Anticommuting sets for seven Pauli strings on two qubits

Each site has a spin ½ with Pauli matrices X, Y, Z, and a string is a product of these. Enclose the lowest eigenvalue E₀ of
  (a) H = −X₁ + 2X₂ + Z₂ − Y₂ + 2X₁X₂ − 2X₁Z₂ + 2Y₁Y₂
  (b) H = X₁ − 2X₂ + 2Z₂ − Y₂ + 2X₁X₂ + X₁Z₂ − 3Y₁Y₂
  (c) H = −X₁ + 2X₂ − Z₂ − 2Y₂ − X₁X₂ − X₁Z₂ − Y₁Y₂

Bounds are rounded outwards (lower ones down, upper ones up). Percentages come from the rounded numbers as printed.

(a) Giving each term its own lowest eigenvalue, E₀ ≥ −11. These terms anticommute:
  X₁ with Y₁Y₂
  X₂ with Z₂, Y₂, X₁Z₂, Y₁Y₂
  Z₂ with Y₂, X₁X₂, Y₁Y₂
  Y₂ with X₁X₂, X₁Z₂
  X₁X₂ with X₁Z₂
A sum Σ aP of mutually anticommuting strings squares to Σ a², so it is at least −√(Σ a²). Splitting the terms into such groups,
  2X₂ + Z₂ + 2Y₁Y₂ ≥ −√(4 + 1 + 4) = −3
  2X₁X₂ − 2X₁Z₂ − Y₂ ≥ −√(4 + 4 + 1) = −3
  −X₁ ≥ −1
and E₀ ≥ −7.

Putting a = ⟨P⟩ gives Σ⟨P⟩² ≤ 1 on any such set. These inequalities can be added with weights, even where the sets overlap. The weighted sets
  1 × {X₂, Y₂, X₁Z₂}
  7 × {Y₂, X₁X₂, X₁Z₂}
  3 × {X₁, Y₁Y₂}
  6 × {X₂, Z₂, Y₁Y₂}
add up to 3⟨X₁⟩² + 7⟨X₂⟩² + 6⟨Z₂⟩² + 8⟨Y₂⟩² + 7⟨X₁X₂⟩² + 8⟨X₁Z₂⟩² + 9⟨Y₁Y₂⟩² ≤ 17. By Cauchy–Schwarz, with each squared coupling divided by its coefficient in that sum,
  ⟨H⟩² ≤ 17·(1/3 + 4/7 + 1/6 + 1/8 + 4/7 + 4/8 + 4/9) = 23239/504,
so E₀ ≥ −6.7904.

For an upper bound, take the state (unnormalized, with Z = 1 on ↑):
  (4 + i)|↑↑⟩ − 6|↑↓⟩ + 6|↓↑⟩ + (−1 + i)|↓↓⟩ on sites 1 and 2, with ⟨X₁⟩ = 60/91, ⟨X₂⟩ = −60/91, ⟨Y₂⟩ = 24/91, ⟨Z₂⟩ = 15/91, ⟨X₁X₂⟩ = −6/7, ⟨X₁Z₂⟩ = 36/91, ⟨Y₁Y₂⟩ = −66/91
This gives ⟨H⟩ = −60/91 + 2·(−60/91) + 15/91 − 24/91 + 2·(−6/7) − 2·(36/91) + 2·(−66/91) = −549/91 ≤ −6.0329.

Hence −6.7904 ≤ E₀ ≤ −6.0329, a gap of 13% of the trial energy's depth below the spectrum's mean (at 0). Numerically (uncertified) E₀ ≈ −6.0572, so the lower bound has 97% of the slack. In the numerical ground state the sets have Σ⟨P⟩² ≈ 0.70, 0.94, 0.94, 0.98. Equality in the bound would need, among other things, ⟨Z₂⟩ ≈ −0.42, ⟨X₁Z₂⟩ ≈ 0.63 and ⟨X₁⟩ ≈ 0.83, where that state has 0.12, 0.38 and 0.68.

(b) Term by term, E₀ ≥ −12. Grouping the terms,
  −2X₂ + 2Z₂ − 3Y₁Y₂ ≥ −√(4 + 4 + 9) = −√17
  2X₁X₂ + X₁Z₂ − Y₂ ≥ −√(4 + 1 + 1) = −√6
  X₁ ≥ −1
and E₀ ≥ −1 − √6 − √17 ≥ −7.5726.

The weighted sets
  1 × {Z₂, Y₂, X₁X₂}
  3 × {Y₂, X₁X₂, X₁Z₂}
  2 × {X₁, Y₁Y₂}
  5 × {X₂, Z₂, Y₁Y₂}
add up to 2⟨X₁⟩² + 5⟨X₂⟩² + 6⟨Z₂⟩² + 4⟨Y₂⟩² + 4⟨X₁X₂⟩² + 3⟨X₁Z₂⟩² + 7⟨Y₁Y₂⟩² ≤ 11. By Cauchy–Schwarz,
  ⟨H⟩² ≤ 11·(1/2 + 4/5 + 4/6 + 1/4 + 4/4 + 1/3 + 9/7) = 7447/140,
so E₀ ≥ −7.2934.

For an upper bound, take the state:
  4|↑↑⟩ + (1 + i)|↑↓⟩ + (−2 + i)|↓↑⟩ − 5|↓↓⟩ on sites 1 and 2, with ⟨X₁⟩ = −13/24, ⟨X₂⟩ = 7/12, ⟨Y₂⟩ = 3/8, ⟨Z₂⟩ = ⟨X₁Z₂⟩ = −1/8, ⟨X₁X₂⟩ = −7/8, ⟨Y₁Y₂⟩ = 19/24
This gives ⟨H⟩ = −13/24 − 2·(7/12) + 2·(−1/8) − 3/8 + 2·(−7/8) − 1/8 − 3·(19/24) = −79/12 ≤ −6.5833.

Hence −7.2934 ≤ E₀ ≤ −6.5833, a gap of 11% of the trial energy's depth below the spectrum's mean (at 0). Numerically E₀ ≈ −6.6218, so the lower bound has 95% of the slack. In the ground state the sets have Σ⟨P⟩² ≈ 0.94, 0.90, 0.90, 0.98. Equality in the bound would need, among other things, ⟨Z₂⟩ ≈ −0.50, ⟨X₁Z₂⟩ ≈ −0.50 and ⟨X₁⟩ ≈ −0.75, where that state has −0.21, −0.04 and −0.58.

(c) Term by term, E₀ ≥ −9. Grouping the terms,
  −X₁ − Y₁Y₂ ≥ −√(1 + 1) = −√2
  2X₂ − Z₂ − 2Y₂ ≥ −√(4 + 1 + 4) = −3
  −X₁X₂ − X₁Z₂ ≥ −√(1 + 1) = −√2
and E₀ ≥ −3 − 2√2 ≥ −5.8285.

The weighted sets
  6 × {X₂, Y₂, X₁Z₂}
  4 × {Z₂, Y₂, X₁X₂}
  3 × {X₁, Y₁Y₂}
  2 × {X₂, Z₂, Y₁Y₂}
add up to 3⟨X₁⟩² + 8⟨X₂⟩² + 6⟨Z₂⟩² + 10⟨Y₂⟩² + 4⟨X₁X₂⟩² + 6⟨X₁Z₂⟩² + 5⟨Y₁Y₂⟩² ≤ 15. By Cauchy–Schwarz,
  ⟨H⟩² ≤ 15·(1/3 + 4/8 + 1/6 + 4/10 + 1/4 + 1/6 + 1/5) = 121/4,
so E₀ ≥ −11/2 = −5.5.

For an upper bound, take the state:
  (5 − 3i)|↑↑⟩ + (2 + 3i)|↑↓⟩ + 7|↓↑⟩ + (−3 + 3i)|↓↓⟩ on sites 1 and 2, with ⟨X₁⟩ = ⟨Y₁Y₂⟩ = 2/3, ⟨X₂⟩ = −20/57, ⟨Y₂⟩ = 14/19, ⟨Z₂⟩ = 26/57, ⟨X₁X₂⟩ = −10/57, ⟨X₁Z₂⟩ = 32/57
This gives ⟨H⟩ = −2/3 + 2·(−20/57) − 26/57 − 2·(14/19) + 10/57 − 32/57 − 2/3 = −248/57 ≤ −4.3508.

Hence −5.5 ≤ E₀ ≤ −4.3508, a gap of 26% of the trial energy's depth below the spectrum's mean (at 0). Numerically E₀ ≈ −4.3688, so the lower bound has 98% of the slack. In the ground state the sets have Σ⟨P⟩² ≈ 0.95, 0.78, 0.86, 0.78. Equality in the bound would need, among other things, ⟨X₁X₂⟩ ≈ 0.68, ⟨X₂⟩ ≈ −0.68 and ⟨X₁⟩ ≈ 0.91, where that state has −0.12, −0.33 and 0.68.